Fermions at fillings 3/8, 1/2 and 3/5 of the lowest Landau level, with V₁ = 1, V₃ = 0.5, V₅ = 1 and V₇ = 0.3

Spin-polarized fermions on the infinite plane are confined to the lowest Landau level, with ν particles per flux quantum. A pair with relative angular momentum m costs Vₘ, with V₁ = 1, V₃ = 0.5, V₅ = 1 and V₇ = 0.3, and all others zero. We bound e, the least energy per particle, in this projected model.

Bounds are rounded outwards: lower ones down, and upper ones (the trial states' energies) up. Gaps and percentages come from the printed numbers.

The guiding centres Rⱼ have a structure factor s = ⟨|Σⱼ exp(ik·Rⱼ)|²⟩/N ≥ 0, averaged over angles and without the mean density's peak. Write x = k² and [f] = ∫s f exp(−x/2) dx. A particle has on average aₘ = 2ν − 2(−1)ᵐ + [Lₘ] ≥ 0 partners of relative angular momentum m, with Laguerre's Lₘ(x). The statistics make aₘ = 0 for even m. Pairs of holes can't be negative in number either, so aₘ ≥ 8 − 4/ν for odd m. With U = L₁ + 0.5L₃ + L₅ + 0.3L₇ = 14/5 − (48/5)x + (89/10)x² − (7/2)x³ + (31/48)x⁴ − (73/1200)x⁵ + (7/2400)x⁶ − (1/16800)x⁷, e = ½ΣVₘaₘ = 2.8ν + 2.8 + [U]/2. Since s ≥ 0, any W ≤ U has [W] ≤ [U]. A certificate is a W whose moment the constraints bound from below. Interval arithmetic proves each inequality for all x > 0.

Those are the pair constraints. For three-fermion operators O, ⟨O†O + OO†⟩ ≥ 0 gives matrix conditions on the same unknowns. T2 is for a pair with odd m and a hole with angular momentum j about it, up to some m + j. Its diagonal is aₘ/4 + [ψ] ≥ 1, where ψ = 2(i!/(i + l)!) xˡ Lᵢ⁽ˡ⁾(x)² exp(−x/2), i = min(m, j) and l = |m − j|. T1 is for three particles, up to some total angular momentum, and starts with 3a₁ + a₃ ≥ 16 − 16/(3ν).

ν = 3/8. Use T2 for m = 5 and j = 3, with ψ = (1/10)x²(10 − 10x + (5/2)x² − (1/6)x³)² exp(−x/2). The optimum with pair constraints alone violates it, with a₅/4 + [ψ] = 0.504.
W = −1.544L₀ − 0.928L₂ − 0.521L₄ + 0.703L₅ − 0.241L₆ + 0.112L₇ − 0.086L₈ + 0.022L₁₀ + 0.011L₁₁ + 0.384ψ = −2.472 + 1.434x + 0.9x²/2 − 3.685x³/6 + 5.529x⁴/24 − 7.419x⁵/120 + 7.837x⁶/720 − 5.694x⁷/5040 + 2.719x⁸/40320 − 0.825x⁹/362880 + 0.143x¹⁰/3628800 − 0.011x¹¹/39916800 + 0.384ψ ≤ U

x | 0.5 | 1.3 | 2 | 3.4 | 5.1 | 7 | 10 | 15
U | −0.174 | −0.696 | −0.234 | −1.662 | −5.940 | −6.458 | −6.771 | −399
W | −1.472 | −0.697 | −0.341 | −1.662 | −5.942 | −7.624 | −11.21 | −421

So [W] = −7.864 + 4.944ν + 0.607a₅ + 0.112a₇ + 0.011a₁₁ + 0.384(a₅/4 + [ψ] − 1), and e ≥ 3.85 − 3.005 = 0.845.

ν = 1/2. Use T2 for m = 5 and j = 1, with ψ = (1/60)x⁴(5 − x)² exp(−x/2). The optimum with pair constraints alone violates it, with a₅/4 + [ψ] = 0.311.
W = −2.32L₀ − 1.24L₂ − 0.75L₄ + 0.295L₅ − 0.44L₆ + 0.12L₇ − 0.06L₈ + 1.18ψ = −4.395 + 6.285x − 8.55x²/2 + 8.01x³/6 − 5.875x⁴/24 + 3.185x⁵/120 − 1.28x⁶/720 + 0.36x⁷/5040 − 0.06x⁸/40320 + 1.18ψ ≤ U

x | 0.5 | 1 | 1.4 | 2 | 4.5 | 7 | 11.2 | 15
U | −0.174 | −0.812 | −0.625 | −0.234 | −4.540 | −6.458 | −23.05 | −399
W | −2.149 | −1.079 | −0.636 | −0.376 | −4.563 | −6.833 | −23.39 | −408

So [W] = −9.27 + 8.79ν + 0.12a₇ + 1.18(a₅/4 + [ψ] − 1), and e ≥ 4.2 − 39/16 = 1.7625.

ν = 3/5.
W = −1.61L₀ − 0.78L₂ − 0.37L₄ + 0.79L₅ − 0.11L₆ + 0.3L₇ = −1.78 − 2.35x + 9.55x²/2 − 14.72x³/6 + 12.43x⁴/24 − 6.43x⁵/120 + 1.99x⁶/720 − 0.3x⁷/5040 ≤ U

x | 0.5 | 1 | 1.8 | 4 | 6.3 | 10 | 16
U | −0.174 | −0.812 | −0.330 | −3.189 | −7.043 | −6.771 | −716
W | −2.037 | −1.341 | −0.332 | −3.730 | −7.061 | −11.63 | −718

So [W] = −1624/375 + 0.79(a₅ − 4/3) + 0.3(a₇ − 4/3), and e ≥ 4.48 − 812/375 = 868/375.

Upper bounds come from Hartree–Fock states. Uniform occupation gives 2νΣVₘ, and each density wave adds its direct energy less its exchange. Laughlin's 1/p state has aₘ = 0 for m < p, so its energy is at most the largest that the constraints then allow. Three crystals that converged poorly are left out.

State | ν = 3/8 | ν = 1/2 | ν = 3/5
uniform occupation | 2.10 | 2.80 | 3.360
stripes | 1.57 (period 6.5) | 2.38 (period 6.8) | 3.020 (period 6.5)
triangular Wigner crystal | 1.95 | 2.46 | 3.229 (of holes)
triangular crystal of 3-particle bubbles | 1.54 | 2.42 | 3.008 (of holes)
triangular crystal of 4-particle bubbles | 1.65 | 2.40 | 3.051 (of holes)
domains of Laughlin's 1/3 and 2/3 | 2.59 | 3.34 | 3.715

Optimized lower bounds follow, first from the pair constraints up to a given m, and last with one group of them left out.

Constraints | ν = 3/8 | ν = 1/2 | ν = 3/5 | Time
m ≤ 7 | 0.56 | 1.14 | 2.318 | 0.03 s
m ≤ 11 | 0.78 | 1.39 | 2.465 | 0.07 s
m ≤ 15 | 0.78 | 1.40 | 2.468 | 0.08 s
m ≤ 19 | 0.79 | 1.40 | 2.475 | 0.1 s
pairs and T1 to 15 | 0.80 | 1.89 | 2.549 | 0.2 s
pairs and T2 to 4 | 0.79 | 1.40 | 2.475 | 0.09 s
pairs and T2 to 10 | 1.00 | 1.91 | 2.656 | 0.5 s
pairs and T1 to 15 and T2 to 16 | 1.04 | 1.97 | 2.686 | 1.1 s
m ≤ 19 without aₘ ≥ 0 | 0.31 | 1.37 | 2.475 | –
m ≤ 19 without hole pairs | – | – | 2.219 | –

With gaps relative to the best trial energy:
At ν = 3/8, 1.04 ≤ e ≤ 1.54 (32%); T1 and T2 close 33% of the gap that pairs leave.
At ν = 1/2, 1.97 ≤ e ≤ 2.38 (17%); T1 and T2 close 58% of the gap that pairs leave.
At ν = 3/5, 2.686 ≤ e ≤ 3.008 (11%); T1 and T2 close 40% of the gap that pairs leave.

The first amplitudes at the relaxations' optima are uncertified, and 0 means under 0.0005.

m | 1 | 3 | 5 | 7
ν = 3/8: aₘ with pair constraints | 0 | 3.20 | 0 | 0
with T1 and T2 | 0.59 | 2.19 | 0.14 | 0.91
in the best trial state | 1.52 | 0.75 | 0.79 | 1.30
ν = 1/2: aₘ with pair constraints | 0.74 | 4.14 | 0 | 0
with T1 and T2 | 1.27 | 2.52 | 0.98 | 1.45
in the best trial state | 2.13 | 1.36 | 1.42 | 1.74
ν = 3/5: aₘ with pair constraints | 1.36 | 3.71 | 1.33 | 1.33
with T1 and T2 | 1.82 | 2.84 | 1.53 | 2.03
in the best trial state | 2.36 | 1.92 | 2.00 | 2.33